A strict-correlation bound on the ground state of two electrons hopping on 5 sites of a square lattice

A finite lattice model has two spin-polarized electrons, at most one per site. The sites are A (1,0), B (2,0), C (0,1), D (1,1), E (2,1):

    A B
  C D E

The Coulomb pair energy 120/r is rounded to w = 120, 85, 60, 54 at squared distances r² = 1, 2, 4, 5. An attraction −w to each of C and E (−170 on the site itself) gives the rounded site energies v = A −170, B −174, C −230, D −240, E −230. With n_i counting the particles on site i, the Hamiltonian is Ĥ = T + Σ v_i n_i + W, where W is the total repulsion and T hops with amplitude −t = −20 along the bonds AB, AD, BE, CD, DE. E₀ is its lowest eigenvalue.

Bounds are rounded outwards (lower ones down, upper ones up). Gaps come from the printed numbers.

The pair energies are
    B  C   D   E
A 120 85 120  85
B     54  85 120
C        120  60
D            120

Upper bounds. Without hopping, the best configuration (list of occupied sites) is CE, with repulsion 60 and site energy −460, so E₀ ≤ −400. A trial vector from diagonalizing 10 states gives E₀ ≤ −420.80, with ⟨n⟩ = A 0.02, B 0.12, C 0.89, D 0.18, E 0.79. Gaps are relative to the 20.80 that hopping gains.

Lower bounds. For any potential u, Ĥ = (T + Σ (v_i + u_i) n_i) + (W − Σ u_i n_i). The first part describes free fermions, and is at least the sum of its lowest filled levels, which are rounded down here. The second is classical, and is at least its minimum over the 10 configurations.
1. Take u = 0. The filled levels sum to −267.90 − 233.55 = −501.45. The classical minimum is 54, at BC. So E₀ ≥ −447.45 (gap 128%).
2. Take u = −v, which leaves bare hopping. The filled levels sum to −42.72 − 13.25 = −55.97. The classical minimum is 60 − 460 = −400, at CE. So E₀ ≥ −455.97 (gap 169%).
3. Take the mean field of the trial occupations, Σ_{j≠i} w_ij ⟨n_j⟩, rounded and shifted: u = (102, 84, 0, 137, 14). The filled levels sum to −233.96 − 221.65 = −455.61. The classical minimum is 85 − 221 = −136, at BD. So E₀ ≥ −591.61 (gap 821%).
4. Maximize over u, which is Kohn–Sham theory with the strictly correlated functional, and round: u = (35, 0, 35, 77, 17). The filled levels sum to −229.93 − 202.37 = −432.30. The classical minimum is 120 − 112 = 8, at AD (tied with BD, CD and CE). So E₀ ≥ −424.30 (gap 17%).

Before u is rounded, mixtures of the free ground states and of the classical minima share one density, A 0.02, B 0.15, C 0.82, D 0.23, E 0.77 (uncertified; rounding makes them total 1.99). The determinant of the filled levels is itself a trial state, with energy at most −419.9. The gap of 3.50 has two sources: the trial vector lies 0.69 above step 4's sum of levels and 2.81 above its classical minimum. Eight of the vector's likeliest configurations are
configuration | repulsion W | Σu | W − Σu above its minimum | probability
CE | 60 | 52 | 0 | 0.7056
BC | 54 | 35 | 11 | 0.0969
DE | 120 | 94 | 18 | 0.0857
CD | 120 | 112 | 0 | 0.0729
BD | 85 | 77 | 0 | 0.0213
AC | 85 | 70 | 7 | 0.0135
AE | 85 | 52 | 25 | 0.0025
AD | 120 | 112 | 0 | 0.0010

Changing the hopping, with u optimized anew and each gap relative to that hopping's gain:
t | E₀ ≥, with u = 0 | E₀ ≥, best u | E₀ ≤ | gap
2 | −416.9 | −400.305 | −400.239 | 28%
8 | −424.8 | −404.66 | −403.73 | 25%
20 | −447.5 | −424.30 | −420.80 | 17%
80 | −598.9 | −575.11 | −568.27 | 4.1%
200 | −930.3 | −906.06 | −898.41 | 1.5%